Is there a gap in a four-state chain with the moves 21 ↔ 30 and 23 ↔ 32?

Each site of an infinite chain has the states |0⟩, |1⟩, |2⟩, |3⟩, and H = Σhᵢ, where hᵢ acts on 2 consecutive sites as P₁ + P₂, with orthogonal projectors on
P₁: 2|21⟩ − |30⟩
P₂: 3|23⟩ − |32⟩
Bound Δ, the infimum of the positive spectrum over all finite defects and domain walls between zero-energy states.

All bounds are rounded outwards (lower ones down, upper ones up). The percentage after “at least” comes from the printed bounds, and is rounded down.

The moves conserve the counts N(1) − N(2) and N(1) + N(3). Up to period 3, the repeating patterns on which no term acts are 0, 1, 2, 3, 01, 02, 13, 001, 002, 011, 012, 022, 031, 113 and 133.

Upper bounds. H maps a finite defect in such patterns only to other shapes and positions of it, and any positive level among these is at least Δ (z is the Bloch phase per step, tried at ±1). A search of hundreds of defects for low levels gave these examples:
- …000 3 000… and …000 21 000… form a closed class, which stays in place. On it 5H = [[1,−2], [−2,4]]. Here there is 1 zero mode, and the next level is 1.
- …000 23 000…, …000 32 000… and …000 221 000… form a closed class, which stays in place. On it 10H = [[11,−3,−4], [−3,1,0], [−4,0,8]]. Here there is 1 zero mode, and the next level is (10 − 3√2)/10 ≤ 0.5758.
- …222 3 222… only hops, in steps of 1. On it 10H = 10 − 3z − 3z⁻¹. At z = 1 this is 2/5.

On 3 sites, h₁+h₂ splits the strings on which it acts into connected classes:
021 030 (and 7 more with this spectrum): [[4,−2], [−2,1]]/5, eigenvalues 0, 1
221 230 320: [[8,−4,0], [−4,11,−3], [0,−3,1]]/10, characteristic polynomial x(50x² − 100x + 41), eigenvalues 0, (10 − 3√2)/10, (10 + 3√2)/10
223 232 322 (and 1 more with this spectrum): [[9,−3,0], [−3,10,−3], [0,−3,1]]/10, eigenvalues 0, 7/10, 13/10
231 321 330: [[9,−3,0], [−3,9,−4], [0,−4,2]]/10, characteristic polynomial x(25x² − 50x + 23), eigenvalues 0, (5 − √2)/5, (5 + √2)/5

Lower bounds. Let εₘ be the least nonzero level of m consecutive terms with open ends. Terms more than 1 apart commute, so their products are ≥ 0, and ‖h‖ ≤ 1. Squaring the block and adding its translates, as Knabe did, then gives Δ ≥ (mεₘ − 1)/(m − 1). Gosset and Mozgunov's weights j(m + 1 − j) on the terms give (35/32)(ε₅ − 1/7) at m = 5. A semidefinite program also finds a γ for which H² − γH splits into positive m-term pieces and positive distant products, so Δ ≥ γ.
m | largest matrix | εₘ ≥ | in the class of | Knabe | Gosset–Mozgunov | unknowns in the program | γ | seconds
2 | 3 | 0.5757 | 221 | 0.1514 | 0.1514 | 2 | 0.399999 | 0.05
3 | 6 | 0.4803 | 2221 | 0.220 | 0.250 | – | not run | 0.02
4 | 10 | 0.4456 | 22221 | 0.2608 | 0.292 | – | not run | 0.06
5 | 20 | 0.4293 | 222221 | 0.286 | 0.313 | – | not run | 0.2

A short certificate, checked exactly, is M = {h₁,h₂} + ΣᵢΣ_P aᵢ(P) Pᵢ ≥ 0, where h = ΣP:
projector | a₁, a₂ | 1 − Σa
P₁ | 0, 3/5 | 2/5
P₂ | 3/10, 3/10 | 2/5
The anticommutators have total weight 1 at distance 1, as in H², and farther terms commute and have products ≥ 0. So the translates of M add up to at most H² − (2/5)H, and Δ ≥ 2/5. On each class of connected states on which a term acts, M is
021 030 (and 1 more with this spectrum): [[12,−6], [−6,3]]/25, eigenvalues 0, 3/5
023 032 (and 1 more with this spectrum): [[27,−9], [−9,3]]/100, eigenvalues 0, 3/10
210 300 (and 3 more with this spectrum): [[0,0], [0,0]], eigenvalues 0 (×2)
221 230 320: [[48,−60,12], [−60,75,−15], [12,−15,3]]/100, eigenvalues 0 (×2), 63/50
223 232 322 (and 1 more with this spectrum): [[27,−36,9], [−36,48,−12], [9,−12,3]]/100, eigenvalues 0 (×2), 39/50
231 321 330: [[27,−33,12], [−33,67,−28], [12,−28,12]]/100, characteristic polynomial x(250x² − 265x + 23), eigenvalues 0, 0.0954, 0.965

The certificate meets the last defect's level, so Δ = 2/5 exactly. The level ε₅ exceeds Δ by at least 7.3%.